Temple and Schur bounds for Fe₂Ni₂ as a square with coupled diagonals

Sites 1, 3 are Fe³⁺ (s = 5/2); sites 2, 4 are Ni²⁺ (s = 1). H = Σ J Sᵢ·Sⱼ over 6 bonds (model values, cm⁻¹):
J = 30 on 1–3
J = 10 on 1–2, 1–4, 3–4
J = 9 on 2–3
J = 4 on 2–4
Bound E(S), the lowest energy of total spin S, and find the ground state's spin.

Bounds are rounded outwards (lower ones down, upper ones up), and the squared elements w and the terms of Schur's sum are rounded up. Errors and differences come from the printed numbers.

With S(…) summing spins, H is H₀ = 30 S₁·S₃ + 4 S₂·S₄ + 10 S(1,3)·S(2,4) plus V = −S₂·S₃. If S(1,3) and S(2,4) have spins a and b, H₀ has Kambe's levels ε = 10 a(a+1) − 3 b(b+1) + 5 S(S+1) − 270.5. Also −S₂·S₃ ≥ −1×(5/2) = −2.5.

By Weyl, a sector's nth level is at least its nth ε − 2.5; ρ is this bound for n = 2. Its first Kambe state has ⟨H⟩ = η ≥ E, where each bond of V adds J × projection factors × the dot product of the groups it joins. V's squared elements w to other states follow from 6j symbols, and only nonzero ones are listed. Temple gives E ≥ η − Σw/(ρ − η) if η < ρ. The Schur complement gives E ≥ L if L < ρ and Σ w/(ε − 2.5 − L) ≤ η − L.

S = 0, 3 multiplets: (a, b) = (0, 0) at ε = −270.5, (1, 1) at −256.5, (2, 2) at −228.5.
  η = −270.5 + 0 = −270.5, and ρ = −259.
  To (1, 1) at −256.5: w < 5.834
  Temple: E ≥ −270.5 − 5.834/11.5 ≥ −271.008.
  Schur: L = −270.987 works, as 5.834/11.987 ≤ 0.4867 ≤ 0.487.

S = 1, 7 multiplets: (a, b) = (0, 1) at ε = −266.5, (1, 2) at −258.5, (1, 1) at −246.5, (1, 0) at −240.5, …
  η = −266.5 + 0 = −266.5, and ρ = −261.
  To (1, 2) at −258.5: w < 2.431
  To (1, 1) at −246.5: w < 1.459
  To (1, 0) at −240.5: w < 1.945
  Temple: E ≥ −266.5 − 5.835/5.5 ≥ −267.561.
  Schur: L = −267.063 works, as 2.431/6.063 + 1.459/18.063 + 1.945/24.063 ≤ 0.401 + 0.0808 + 0.0809 = 0.5627 ≤ 0.563.

Diagonalization certifies −270.89328 ≤ E(0) ≤ −270.89327. Errors from that upper end, relative to η − E ≈ −270.5 + 270.89327 = 0.39327, with Schur and Ritz keeping the lowest Kambe states exactly:
  Weyl: ≥ −273 (536%)
  Temple: ≥ −271.008 (29%)
  1 state: ≥ −270.987 (24%), ≤ −270.5 (100%)
  2 states: ≥ −270.89344 (0.043%), ≤ −270.8917 (0.40%)
Second-order perturbation theory, −270.5 − 5.834/14 ≈ −270.917, is too low by 6.0% of η − E.

For other spins Weyl gives E(2) ≥ −261 from (0, 2), E(3) ≥ −211 from (1, 2), E(4) ≥ −131 from (2, 2), and no less for the rest. So S = 0 is lowest, by between −267.063 + 270.89327 = 3.83027 and −266.5 + 270.89328 = 4.39328 cm⁻¹.